Free energy of the three-state Potts model with couplings of both signs on the square lattice with second neighbours

The infinite square lattice with second neighbours has a site at each integer (x,y). Sites that differ by (1,0) or (0,1) share a bond of type 1, and those that differ by (1,−1) or (1,1) share a bond of type 2. Each site has one of the colours a, b, c, and δᵢⱼ is 1 for equal colours and 0 otherwise. The Boltzmann weight has a factor (5/4)^δᵢⱼ for each bond of type 1 and (3/5)^δᵢⱼ for each bond of type 2. Z sums these weights on a box of N sites with free boundaries. Bound p = lim (ln Z)/N, which is −βf per site.

Bounds are rounded outwards (lower ones down, upper ones up). Gaps and percentages come from the printed numbers.

The best product state found is uniform. By Gibbs–Bogoliubov, p is at least any state's entropy plus its mean log weight, here ln 3 + (2/3) ln(5/4) + (2/3) ln(3/5), so p ≥ 0.9068.

Order the sites by y, then x, and write the weight as a product of one factor W per site, which depends on that site and on a few earlier ones, its shield. Summing over the last site turns its W into a number R(shield), and so on backwards, so each site multiplies Z by between min R and max R. Moving a positive factor from some sites in one W to their translates in another leaves p unchanged, and can make R more even. Site 0 is the origin, and its shield is the first k of 1, 2, … = (−1,0), (1,−1), (0,−1), (−1,−1), (−2,0), (2,−1), (3,−1), (−3,0), (4,−1). Shield states are listed up to permuting the colours.

With nothing moved, only the sites that interact with site 0 matter.
W = (5/4)^(δ₀₁ + δ₀₃) · (3/5)^(δ₀₂ + δ₀₄), so R(aaaa) = 41/16, R(aaab) = R(abaa) = 203/80, R(aaba) = R(abbb) = 27/10, R(aabb) = R(abba) = 2×3/4 + 1 = 5/2, R(abab) = 25/16 + 9/25 + 1 = 1169/400, R(abac) = 221/80, R(abcb) = 143/50, and otherwise R = 13/5.
Hence 5/2 ≤ e^p ≤ 1169/400, and 0.916 ≤ p ≤ 1.073.

At k = 4, move factors from 2,3 to 0,1 and 3,4 to 0,1.
W = (5/4)^(δ₀₁ + δ₀₃) · (3/5)^(δ₀₂ + δ₀₄) · (23/24)^(2δ₀₁ − δ₂₃ − δ₃₄), so R(aaaa) = 2.740, R(aaab) = R(abaa) = 2.568, R(aaba) = 2.663, R(aabb) = R(abba) = 2.545, R(aabc) = R(abca) = 0.689 + 1.250 + 0.600 = 2.539, R(abab) = 2.795, R(abac) = 2.635, R(abbb) = 1.250 + 0.490 + 1.089 = 2.829, R(abbc) = R(abcc) = 2.607, R(abcb) = 2.758.
Hence, rounding outwards, 2.538 ≤ e^p ≤ 2.829, and 0.931 ≤ p ≤ 1.040.

At k = 5, move factors from 1,4 to 0,3; 2,3 to 0,1; 2,4 to 0,5; 3,4 to 0,1 and 3,5 to 2,1.
W = (5/4)^(δ₀₁ + δ₀₃) · (3/5)^(δ₀₂ + δ₀₄) · (43/44)^(δ₀₃ − δ₁₄) · (30/31)^(δ₀₁ − δ₂₃) · (29/27)^(δ₀₅ − δ₂₄) · (26/27)^(δ₀₁ − δ₃₄) · (55/54)^(δ₁₂ − δ₃₅). The 41 sums run from R(abbab) = 0.726 + 0.817 + 1.038 = 2.581 to R(aaaab) = 0.5334 + 1.1184 + 1.0412 = 2.693.
Hence, rounding outwards, 2.580 ≤ e^p ≤ 2.694, and 0.947 ≤ p ≤ 0.992.

Next, arbitrary moved factors are optimized for each side separately, the lower one by a local search. The upper bound is then the Markov entropy decomposition, which replaces the entropy per site by that of a site given its shield. Gaps are relative to Δ = p − 0.9068, the gain over uniformly random states, which is 0.0619 at the midpoint of the best bounds.
k | shield states | p ≥ | p ≤ | gap/Δ | time
4 | 14 | 0.935 | 1.013 | 126% | 0.05 s
5 | 41 | 0.955 | 0.979 | 39% | 0.05 s
6 | 122 | 0.960 | 0.974 | 23% | 0.06 s
7 | 365 | 0.9669 | 0.9704 | 5.7% | 0.1 s
8 | 1,094 | 0.9673 | 0.9697 | 3.9% | 0.3 s
9 | 3,281 | 0.9677 | 0.9697 | 3.2% | 3 s

Adding (3,−1) at k = 7 divides the gap by 4.0, while adding (4,−1) at k = 9 removes 17% of it. The Bethe approximation, 0.9725, lies 4.5% of Δ above the best upper bound. At k = 7, the upper bound is 1.073 with nothing moved, no better with one-site factors, 0.9742 with pairs, 0.9705 with triples and 0.9704 with four-site factors, as with all factors.

The local distribution that attains the k = 9 upper bound has, uncertified, ⟨δᵢⱼ⟩ = 0.361 on type 1 and ⟨δᵢⱼ⟩ = 0.226 on type 2, against 0.333 and 0.333 in the product state. With the weight (3/5)^(δᵢⱼ) changed to w^(δᵢⱼ), w = 6/11 gives p ≤ 0.9286 and w = 33/50 gives p ≤ 1.0148. As p is convex in ln w, with slope 2⟨δᵢⱼ⟩ on type 2, chords to p ≥ 0.9677 prove 0.205 ≤ ⟨δᵢⱼ⟩ ≤ 0.248, averaged over bonds of type 2.